Density-matrix bounds for carbon suboxide (C₃O₂) as O1–C1–C2 bends, (6e, 5o)

The model geometry is linear, with these bond lengths in Å: C1–O1, C3–O2 1.16; C1–C2, C2–C3 1.27. From there the angle O1–C1–C2 is set to θ = 90°, 105°, 120°, 135°, 150°, 165° and 180°, the two arms turning rigidly. At each point H is the Coulomb Hamiltonian of 6 electrons in the 5 natural orbitals of a ¹A′ CASSCF/def2-SVP solution, with 14 inner orbitals (14 a′) kept full. This finite model is defined by its integrals in double precision, and its lower bounds say nothing about the continuum.

Orbitals at 165° (Cs labels; main atomic weights):
1 (a″): π(C–C); C2 2p 51%, C1/C3 2p 45%
2 (a″): π(C–O); O2 2p 34%, O1 2p 33%, C1/C3 2p 32%
3 (a″): nonbonding π; O1 2p 42%, O2 2p 41%
4 (a″): π*(C–O); C1 2p 32%, C3 2p 32%, O1 2p 15%
5 (a″): π*(C–O, C–C); C2 2p 25%, C3 2p 22%, C1 2p 22%, non-valence 19%

E(θ) is H's lowest singlet eigenvalue, in millihartree (mEh) from −263.062 hartree. The correlation energy will mean its depth below the restricted Hartree–Fock solution of H that is reached from Φ, the closed-shell determinant of these orbitals with most weight in that state. How do the lower bounds hold up along this path, and do MP2 or coupled cluster fall below them?

Energy bounds are rounded outwards (lower ones down, upper ones up), and MP2, CCSD and CCSD(T) energies towards E. The bounds' gaps, and the percentages that follow, come from the printed numbers, and are rounded up where marked ≤.

⟨H⟩ is linear in the one- and two-electron density matrices (the moments), so its minimum under conditions that every state obeys is a lower bound, here certified in interval arithmetic. The minimizing moments are called the optimum. With annihilators a, occupations n = a†a and their total N, ⟨B†B⟩ ≥ 0 for any linear combination B of monomials aa (D), a†a† (Q) or a†a (G). For aaa (T1) or a†aa (T2), the three-electron terms cancel in ⟨B†B + BB†⟩ ≥ 0. The moments are spin-invariant, and obey the sum rules ⟨X(N − 6)⟩ = ⟨XS_z⟩ = 0 for X = 1 or a†a.

Full CI gives the trial state Ψ (¹A′), which is numerically exact, so the gaps below are the lower bounds' own slack.
θ | natural occupations | weight of Φ | correlation energy | E ≤
90° | 1.99 1.98 1.97 0.04 0.02 | 0.97 | 38.4 | 197.434
105° | 2.00 1.96 1.93 0.08 0.03 | 0.95 | 50.0 | 156.930
120° | 1.99 1.97 1.95 0.06 0.02 | 0.96 | 47.1 | 74.191
135° | 1.99 1.97 1.96 0.06 0.02 | 0.96 | 47.3 | 12.805
150° | 1.99 1.97 1.96 0.06 0.02 | 0.96 | 47.3 | −26.287
165° | 1.99 1.97 1.96 0.06 0.02 | 0.96 | 47.3 | −48.180
180° | 1.99 1.97 1.96 0.06 0.02 | 0.96 | 47.3 | −55.244

Lower bounds, with each gap as a share of the correlation energy:
θ | DQ | DQG | DQG+T1 | DQG+T1+T2
90° | 184.88 (33%) | 196.608 (2.2%) | 197.305 (0.34%) | 197.433 (≤ 0.0027%)
105° | 132.5 (49%) | 154.70 (4.5%) | 156.796 (0.27%) | 156.929 (≤ 0.0020%)
120° | 55.37 (40%) | 72.538 (3.5%) | 73.911 (0.59%) | 74.189 (≤ 0.0043%)
135° | −5.99 (40%) | 11.182 (3.4%) | 12.526 (0.59%) | 12.803 (≤ 0.0043%)
150° | −45.08 (40%) | −27.890 (3.4%) | −26.564 (0.59%) | −26.289 (≤ 0.0043%)
165° | −66.95 (40%) | −49.769 (3.4%) | −48.455 (0.58%) | −48.181 (≤ 0.0022%)
180° | −74.01 (40%) | −56.829 (3.4%) | −55.519 (0.58%) | −55.246 (≤ 0.0043%)
mean seconds | 0.02 | 0.03 | 0.05 | 0.3

Next is the DQG optimum, uncertified. An eigenvalue is the least value of a condition's mean square over B with coefficients of norm 1 (– if above −10⁻⁵).
θ | DQG gap | largest difference from Ψ's occupations | T1 eigenvalue | T2 eigenvalue | gap closed by T1
90° | 0.826 | 0.0013 | −0.0014 | −0.0020 | 84%
105° | 2.23 | 0.0042 | −0.0047 | −0.0074 | 94%
120° | 1.653 | 0.0031 | −0.0028 | −0.0035 | 83%
135° | 1.623 | 0.0030 | −0.0027 | −0.0034 | 83%
150° | 1.603 | 0.0029 | −0.0027 | −0.0033 | 83%
165° | 1.589 | 0.0028 | −0.0027 | −0.0033 | 83%
180° | 1.585 | 0.0028 | −0.0027 | −0.0033 | 83%

At 90°, Ψ has the leading weights |22200⟩ 0.972, |22020⟩ 0.012, |21111⟩ 0.0039 (digits are occupations of that point's natural orbitals, in order). The DQG optimum violates T2, for example on orbitals 2 [π(C1–O1)] and 3 [mixed π]. For B = a†₃↓a₃↑a₂↑ (braces are anticommutators), {B†, B} = n₂↑n₃↑(1−n₃↓) + (1−n₂↑)(1−n₃↑)n₃↓ = n₃↓ + n₂↑n₃↑ − n₂↑n₃↓ − n₃↑n₃↓ has the mean 0.0002 in Ψ, but −0.0003 in that optimum. Alone, this inequality, the better of two tried, gives E ≥ 196.636, closing 3.4% of the gap.

At 105°, where the DQG gap is largest in mEh, Ψ has the leading weights |22200⟩ 0.945, |22020⟩ 0.022, |21111⟩ 0.018. The DQG optimum violates T2, for example on orbitals 2 [π(C2–C3, C3–O2)], 4 [π*(C–O, C–C)] and 5 [π*(C–C, C–O)]. Take B₁ = a†₂↓a₄↑a₂↑ and B₂ = a†₅↓a₅↑a₄↑.
rounded mean of | Ψ | DQG
{B₁†, B₁} = n₂↑(1−n₂↓)n₄↑ + (1−n₂↑)n₂↓(1−n₄↑) = n₂↓ − n₂↑n₂↓ + n₂↑n₄↑ − n₂↓n₄↑ | 0.0061 | 0.0018
{B₂†, B₂} = n₄↑n₅↑(1−n₅↓) + (1−n₄↑)(1−n₅↑)n₅↓ | 0.0009 | −0.0001
{B₁†, B₂} = −[n₄↑ + (1−n₄↑)]a†₂↑a†₅↓a₅↑a₂↓ = −a†₂↑a†₅↓a₅↑a₂↓ | −0.0022 | −0.0039
The last column's −0.0001 for B₂ is already impossible, and the cross term makes it worse. For B = B₁ + B₂, ⟨B†B + BB†⟩ = 0.0018 − 0.0001 − 2×0.0039 = −0.0061, against 0.0026 in Ψ. Alone, this 2×2 block gives E ≥ 155.318, closing 28% of the gap.

That optimum also violates T1, for example on orbitals 2 [π(C2–C3, C3–O2)], 3 [mixed π] and 5 [π*(C–C, C–O)]. Take B₁ = a₅↑a₃↑a₂↓ and B₂ = a₅↓a₃↑a₂↑.
rounded mean of | Ψ | DQG
{B₁†, B₁} = n₂↓n₃↑n₅↑ + (1−n₂↓)(1−n₃↑)(1−n₅↑) = 1 − n₂↓ − n₃↑ − n₅↑ + n₂↓n₃↑ + n₂↓n₅↑ + n₃↑n₅↑ | 0.0065 | 0.0021
{B₂†, B₂} = n₂↑n₃↑n₅↓ + (1−n₂↑)(1−n₃↑)(1−n₅↓) | 0.0012 | 0.0003
{B₁†, B₂} = [n₃↑ + (1−n₃↑)]a†₂↓a†₅↑a₅↓a₂↑ = a†₂↓a†₅↑a₅↓a₂↑ | 0.0022 | 0.0039
In the last column the cross term's size exceeds the Cauchy–Schwarz limit √(0.0021×0.0003) = 0.0008. For B = B₁ − B₂, ⟨B†B + BB†⟩ = 0.0021 + 0.0003 − 2×0.0039 = −0.0054, against 0.0033 in Ψ. Alone, this 2×2 block gives E ≥ 155.214, closing 23% of the gap.

At 165°, Ψ has the leading weights |22200⟩ 0.960, |21111⟩ 0.014, |22020⟩ 0.012. The DQG optimum violates T1, for example on orbitals 1 [π(C–C)], 2 [π(C–O)], 3 [nonbonding π], 4 [π*(C–O)] and 5 [π*(C–O, C–C)]. Take B₁ = a₃↑a₂↓a₁↑, B₂ = a₃↓a₂↑a₁↑ and B₃ = a₅↓a₄↑a₁↑.
rounded mean of | Ψ | DQG
{B₁†, B₁} = n₁↑n₂↓n₃↑ + (1−n₁↑)(1−n₂↓)(1−n₃↑) = 1 − n₁↑ − n₂↓ − n₃↑ + n₁↑n₂↓ + n₁↑n₃↑ + n₂↓n₃↑ | 0.9675 | 0.9682
{B₂†, B₂} = n₁↑n₂↑n₃↓ + (1−n₁↑)(1−n₂↑)(1−n₃↓) | 0.9672 | 0.9670
{B₃†, B₃} = n₁↑n₄↑n₅↓ + (1−n₁↑)(1−n₄↑)(1−n₅↓) | 0.0070 | 0.0062
{B₁†, B₂} = [n₁↑ + (1−n₁↑)]a†₂↓a†₃↑a₃↓a₂↑ = a†₂↓a†₃↑a₃↓a₂↑ | −0.0066 | −0.0068
{B₁†, B₃} = [n₁↑ + (1−n₁↑)]a†₂↓a†₃↑a₅↓a₄↑ = a†₂↓a†₃↑a₅↓a₄↑ | 0.0519 | 0.0505
{B₂†, B₃} = [n₁↑ + (1−n₁↑)]a†₂↑a†₃↓a₅↓a₄↑ = a†₂↑a†₃↓a₅↓a₄↑ | −0.0625 | −0.0656
For B = B₁ − B₂ − 15B₃, the last column gives ⟨B†B + BB†⟩ = 0.9682 + 0.9670 + 225×0.0062 + 2×0.0068 − 30×0.0505 − 30×0.0656 = −0.1392, against 0.0909 in Ψ. Alone, this 3×3 block gives E ≥ −49.697, closing 4.5% of the gap.

That optimum also violates T2, for example on orbitals 2 [π(C–O)] and 3 [nonbonding π]. For B = a†₃↓a₃↑a₂↑, {B†, B} = n₂↑n₃↑(1−n₃↓) + (1−n₂↑)(1−n₃↑)n₃↓ = n₃↓ + n₂↑n₃↑ − n₂↑n₃↓ − n₃↑n₃↓ has the mean 0.0003 in Ψ, but −0.0005 in that optimum. Alone, this inequality gives E ≥ −49.740, closing 1.8% of the gap.

MP2, CCSD (iterated from the CISD amplitudes) and CCSD(T) are floating-point values for the same H, on the restricted Hartree–Fock solution that Φ relaxes to.
θ | HOMO–LUMO gap (hartree) | MP2 | CCSD | CCSD(T)
90° | 0.68 | 209.2 | 197.501 | 197.450
105° | 0.53 | 175.8 | 157.16 | 156.999
120° | 0.59 | 89.5 | 74.333 | 74.224
135° | 0.60 | 28.2 | 12.946 | 12.837
150° | 0.60 | −10.9 | −26.148 | −26.256
165° | 0.60 | −32.8 | −48.042 | −48.149
180° | 0.61 | −39.9 | −55.107 | −55.214
All the values shown lie above the upper bounds, and so above E.

One point's lower bound and another's upper bound enclose E(90°) − E(180°), which the trial energies put at 252.678.
conditions | at least | at most | width over that
DQG | 196.608 − (−55.244) = 251.852 | 197.434 − (−56.829) = 254.263 | 0.95%
DQG+T1 | 197.305 − (−55.244) = 252.549 | 197.434 − (−55.519) = 252.953 | 0.16%
DQG+T1+T2 | 197.433 − (−55.244) = 252.677 | 197.434 − (−55.246) = 252.68 | 0.0012%
DQG proves that 180° is the lowest of these points in this orbital space, whereas DQ cannot rule out 165°.